A one-dimensional cluster A₃B₃ with contact forces

The real line holds three bosons A of mass 4 and three bosons B of mass 1. H = Σpᵢ²/2mᵢ + Σgᵢⱼδ(xᵢ − xⱼ) over 15 pairs (ħ = 1), where g(AA) = −1, g(AB) = −1 and g(BB) = 2. Is A₃B₃ stable, and where is the bottom E of its spectrum?

Decimal bounds, including those on the margin of stability, are rounded outwards (lower ones down, upper ones up). Percentages come from the printed bounds.

A pair of reduced mass μ has the cusp exp(−κ|x|), with κ = −μg: κ(AA) = 1 × 2 = 2, κ(AB) = 1 × 4/5 = 4/5 and κ(BB) = −2 × 1/2 = −1. So A₂ is bound at −½ × 2 × 1 = −1 and AB is bound at −½ × 4/5 × 1 = −2/5.

Hall–Post: the internal kinetic energy is the sum of the pairs' relative ones with weights (mᵢ + mⱼ)/15, and each weight divides that pair's energy. Dropping the BB repulsion leaves E ≥ −3 × 1/(8/15) − 9 × (2/5)/(1/3) = −657/40 = −16.4250.

Barta: E is at least the least Hψ/ψ of any positive ψ. The product ψ of the 15 cusps cancels every δ, and decays in each gap at the rate a = Σκ of the pairs spanning it. With vᵢ = −∂ᵢ ln ψ/mᵢ, the ten orderings up to reflection have
ordering | a | v | Hψ/ψ = −Σ½mv² | probability, rounded to sum to 1
AAABBB | 32/5, 44/5, 36/5, 14/5, 2/5 | −8/5, −3/5, 2/5, 22/5, 12/5, 2/5 | −94/5 | 0.0175
AABABB | 32/5, 44/5, 6, 14/5, 2/5 | −8/5, −3/5, 14/5, 4/5, 12/5, 2/5 | −14 | 0.0210
AABBAB | 32/5, 44/5, 6, 26/5, 2/5 | −8/5, −3/5, 14/5, 4/5, 6/5, 2/5 | −326/25 | 0.0113
AABBBA | 32/5, 44/5, 6, 26/5, 32/5 | −8/5, −3/5, 14/5, 4/5, −6/5, 8/5 | −398/25 | 0.0007
ABAABB | 32/5, 26/5, 6, 14/5, 2/5 | −8/5, 6/5, −1/5, 4/5, 12/5, 2/5 | −254/25 | 0.0355
ABABAB | 32/5, 26/5, 6, 26/5, 2/5 | −8/5, 6/5, −1/5, 4/5, 6/5, 2/5 | −46/5 | 0.0191
ABABBA | 32/5, 26/5, 6, 26/5, 32/5 | −8/5, 6/5, −1/5, 4/5, −6/5, 8/5 | −302/25 | 0.0012
ABBAAB | 32/5, 26/5, 6, 26/5, 2/5 | −8/5, 6/5, −4/5, 1/5, 6/5, 2/5 | −46/5 | 0.0191
BAAABB | 2/5, 26/5, 6, 14/5, 2/5 | −2/5, −6/5, −1/5, 4/5, 12/5, 2/5 | −182/25 | 0.5685
BAABAB | 2/5, 26/5, 6, 26/5, 2/5 | −2/5, −6/5, −1/5, 4/5, 6/5, 2/5 | −158/25 | 0.3061
The least value, in AAABBB, proves E ≥ −94/5 = −18.8000. The probabilities go as 1/Πa, and averaging with their unrounded values gives E ≤ −7.5815.

The v need not be a gradient. Squaring ∂ᵢ + mᵢvᵢ proves E ≥ −max Σ½mv² whenever the separation speeds of two neighbours, before and after their exchange, add up to at least −2g: 2 for AA, 2 for AB and −4 for BB. The optimum rounds to this, with v reversed and negated in mirror images.
ordering | v | Σ½mv²
AAABBB | −1.3, −0.3, 0.7, 2.81, 0.81, 0 | 8.8161
AABABB | −1.41, −0.41, 1.19, 1.08, 1.74, 0 | 8.86705
AABBAB | −1.38, −0.38, 1.83, −0.17, 1.17, 0.77 | 8.82075
AABBBA | −1.16, −0.16, 2.52, 0.52, −1.48, 0.92 | 8.8408
ABAABB | −1.51, −0.35, 0.05, 1.05, 2.01, 0.01 | 8.85155
ABABAB | −1.57, 0.14, −0.07, 0.27, 1.31, 0.97 | 8.8885
ABABBA | −1.44, 0.66, −0.02, 0.98, −1.02, 1.32 | 8.851
ABBAAB | −1.43, 0.53, −1.47, 0.19, 1.19, 1.09 | 8.80915
BAAABB | −1.91, −1.07, −0.07, 0.93, 2.4, 0.4 | 8.81345
BAABAB | −1.52, −1.23, −0.23, 0.77, 1.3, 1.34 | 8.86105
In BAAABB, for instance, BA has 0.84 + 1.16 = 2 with ABAABB, AA has 2 × 1 = 2, AB has 1.47 + 0.53 = 2 with BAABAB and BB has 2 × (−2) = −4. Hence E ≥ −8.8885.

For an upper bound, let the rate in a gap depend freely on the two groups that it separates: a = 6 for A–A₂B₃, 0.98 for B–A₃B₂, 8 for A₂–AB₃, 5.8 for AB–A₂B₂, 3.1 for B₂–A₃B, 6.1 for A₃–B₃ and 6.5 for A₂B–AB₂.
ordering | probability | v | Σ½mv² | contacts Σga
AAABBB | 0.0572 | −1.5, −0.5, 0.475, 3, 2.12, 0.98 | 12.68 | −6 − 8 − 6.1 + 6.2 + 1.96 = −11.94
AABABB | 0.0537 | −1.5, −0.5, 1.5, 0.85, 2.12, 0.98 | 10.30 | −6 − 8 − 6.5 − 3.1 + 1.96 = −21.64
AABBAB | 0.0287 | −1.5, −0.5, 1.5, 0.7, 1.205, 0.98 | 9.754 | −6 − 8 + 13 − 5.8 − 0.98 = −7.78
AABBBA | 0.0047 | −1.5, −0.5, 1.5, 0.7, −0.2, 1.5 | 10.89 | −6 − 8 + 13 + 11.6 − 6 = 4.6
ABAABB | 0.0741 | −1.5, 0.2, −0.175, 0.85, 2.12, 0.98 | 8.754 | −6 − 5.8 − 6.5 − 3.1 + 1.96 = −19.44
ABABAB | 0.0396 | −1.5, 0.2, −0.175, 0.7, 1.205, 0.98 | 8.211 | −6 − 5.8 − 6.5 − 5.8 − 0.98 = −25.08
ABABBA | 0.0065 | −1.5, 0.2, −0.175, 0.7, −0.2, 1.5 | 9.346 | −6 − 5.8 − 6.5 + 11.6 − 6 = −12.7
ABBAAB | 0.0396 | −1.5, 0.2, −0.7, 0.175, 1.205, 0.98 | 8.211 | −6 + 11.6 − 6.5 − 5.8 − 0.98 = −7.68
BAAABB | 0.4535 | −0.98, −1.205, −0.175, 0.85, 2.12, 0.98 | 7.618 | −0.98 − 5.8 − 6.5 − 3.1 + 1.96 = −14.42
BAABAB | 0.2424 | −0.98, −1.205, −0.175, 0.7, 1.205, 0.98 | 7.075 | −0.98 − 5.8 − 6.5 − 5.8 − 0.98 = −20.06
The unrounded entries give E ≤ −8.1305, and sums of 3, 8 and 24 such functions, which lack in–out correlation between identical particles, give −8.1524, −8.1740 and −8.1918 (1.3 s).

Against E ≤ −8.1918, relative gaps are 101% for Hall–Post, 129% for Barta and 7.8% for the unrounded v, whose bound is −8.8339 (40 ms). Dropping the BB repulsion lowers that to −12.639. Uncertified, the optimum's multipliers (and the trial state) give probability 0.354 (0.436) to BAAABB, 0.152 (0.241) to BAABAB and 0.112 (0.077) to ABAABB, the trial state's three likeliest orderings, while ⟨δ⟩ is 3.02 (2.99) for AA, 1.11 (1.11) for AB and 0.23 (0.43) for BB.

The same bound on the fragments gives thresholds of at least −8.1857 for B + A₃B₂, at least −6.8133 for B₂ + A₃B, −4 for A₃ + B₃, at least −3.3145 for AB + A₂B₂, at least −3.2053 for A + A₂B₃, at least −2.9389 for A₂B + AB₂ and at least −1.7123 for A₂ + AB₃. So A₃B₃ is stable, by at least 0.0061, or about 0.074% of |E|.